Bazley's projection for a perturbed oscillator on the half-line

(a) A particle on the half-line x > 0, with ψ(0) = 0, has H = −d²/dx² + V with V = V₀ + P, V₀ = x² and P = 6/x⁶ (ħ²/2m = 1). E₀ is its lowest energy. Bound E₀ from below using only matrix elements of 1/P.
(b) As in (a), with V₀ = 4x².

Bounds are rounded outwards (lower ones down, upper ones up). Gaps and percentages come from the rounded numbers as printed.

(a) Writing ψ = xf(x) makes f a radial function in 3 dimensions, with ∇²f = f″ + 2f′/x and weight x².

With V₀ alone the levels are eₙ = 4n + 3, so E₀ ≥ 3. As P > 0, Cauchy–Schwarz gives P ≥ Σ|φᵢ⟩(M⁻¹)ᵢⱼ⟨φⱼ| over the first few eigenfunctions, with Mᵢⱼ = (φᵢ, φⱼ/P). This leaves all other levels unmoved. Here 1/P = x⁶/6. In units of ‖φ₀‖², integrals are averages over e^(−x²), with ⟨xⁿ⁺²⟩/⟨xⁿ⟩ = (n + 3)/2.

Start with φ₀ = e^(−x²/2):
  M₀₀ = ⟨x⁶/6⟩ = 35/16
The lowest level moves to 3 + 16/35 = 121/35, which is under e₁ = 7 and so bounds E₀.

Add φ₁ = (1 − 2x²/3)e^(−x²/2), of energy 7 and squared norm 2/3:
  M₀₁ = ⟨x⁶/6 − x⁸/9⟩ = 35/16 − 105/16 = −35/8
  M₁₁ = ⟨x⁶/6 − 2x⁸/9 + 2x¹⁰/27⟩ = 35/16 − 105/8 + 385/16 = 105/8
On this span the operator is diag(e) + M⁻¹diag(‖φ‖²) = [[153/35, 32/105], [16/35, 751/105]]. Its characteristic equation 3675E² − 42350E + 114391 = 0 has no root below 4.32, which is under e₂ = 11 and so bounds E₀.

Upper bound. Take f = (x² + 15x⁴/2)φ with φ = e^(−3x²/4). Averaging over the normalized φ², ⟨xⁿ⁺²⟩/⟨xⁿ⟩ = (n + 3)/3, so ⟨1/x²⟩ = 3, ⟨x²⟩ = 1, ⟨x⁴⟩ = 5/3, ⟨x⁶⟩ = 35/9, ⟨x⁸⟩ = 35/3 and ⟨x¹⁰⟩ = 385/9. Then
  norm = ⟨225x⁸/4 + 15x⁶ + x⁴⟩ = 2625/4 + 175/3 + 5/3 = 2865/4
  kinetic = ⟨2025x¹⁰/16 − 2565x⁸/4 + 3069x⁶/4 + 114x⁴ + 4x²⟩ = 86625/16 − 29925/4 + 11935/4 + 190 + 4 = 17769/16
  potential = ⟨225x¹⁰/4 + 15x⁸ + x⁶ + 675x²/2 + 90 + 6/x²⟩ = 9625/4 + 175 + 35/9 + 675/2 + 90 + 18 = 109103/36
and E₀ ≤ (17769/16 + 109103/36)/(2865/4) < 5.79.

So 4.32 ≤ E₀ ≤ 5.79, a gap of 56% of the shift that P causes (2.63). Numerically (uncertified) E₀ ≈ 5.634. On the same scale the lower bounds 3.00, 3.45 and 4.32 miss it by 100%, 83% and 50%, and the upper by 5.9%.

(b) With V₀ alone the levels are eₙ = 2(4n + 3), so E₀ ≥ 6. Here 1/P = x⁶/6. In units of ‖φ₀‖², integrals are averages over e^(−2x²), with ⟨xⁿ⁺²⟩/⟨xⁿ⟩ = (n + 3)/4.

Start with φ₀ = e^(−x²):
  M₀₀ = ⟨x⁶/6⟩ = 35/128
The lowest level moves to 6 + 128/35 = 338/35, which is under e₁ = 14 and so bounds E₀.

Add φ₁ = (1 − 4x²/3)e^(−x²), of energy 14 and squared norm 2/3:
  M₀₁ = ⟨x⁶/6 − 2x⁸/9⟩ = 35/128 − 105/128 = −35/64
  M₁₁ = ⟨x⁶/6 − 4x⁸/9 + 8x¹⁰/27⟩ = 35/128 − 105/64 + 385/128 = 105/64
On this span the operator is diag(e) + M⁻¹diag(‖φ‖²) = [[594/35, 256/105], [128/35, 1598/105]]. Its characteristic equation 3675E² − 118300E + 916444 = 0 has no root below 12.98, which is under e₂ = 22 and so bounds E₀.

Upper bound. Take f = (x² + 7x⁴)φ with φ = e^(−x²). Averaging over the normalized φ², ⟨xⁿ⁺²⟩/⟨xⁿ⟩ = (n + 3)/4, so ⟨1/x²⟩ = 4, ⟨x²⟩ = 3/4, ⟨x⁴⟩ = 15/16, ⟨x⁶⟩ = 105/64, ⟨x⁸⟩ = 945/256 and ⟨x¹⁰⟩ = 10395/1024. Then
  norm = ⟨49x⁸ + 14x⁶ + x⁴⟩ = 46305/256 + 735/32 + 15/16 = 52425/256
  kinetic = ⟨196x¹⁰ − 728x⁸ + 620x⁶ + 104x⁴ + 4x²⟩ = 509355/256 − 85995/32 + 16275/16 + 195/2 + 3 = 107523/256
  potential = ⟨196x¹⁰ + 56x⁸ + 4x⁶ + 294x² + 84 + 6/x²⟩ = 509355/256 + 6615/32 + 105/16 + 441/2 + 84 + 24 = 648051/256
and E₀ ≤ (107523/256 + 648051/256)/(52425/256) < 14.42.

So 12.98 ≤ E₀ ≤ 14.42, a gap of 19% of the shift that P causes (7.52). Numerically (uncertified) E₀ ≈ 13.518. On the same scale the lower bounds 6.00, 9.65 and 12.98 miss it by 100%, 51% and 7.2%, and the upper by 12%.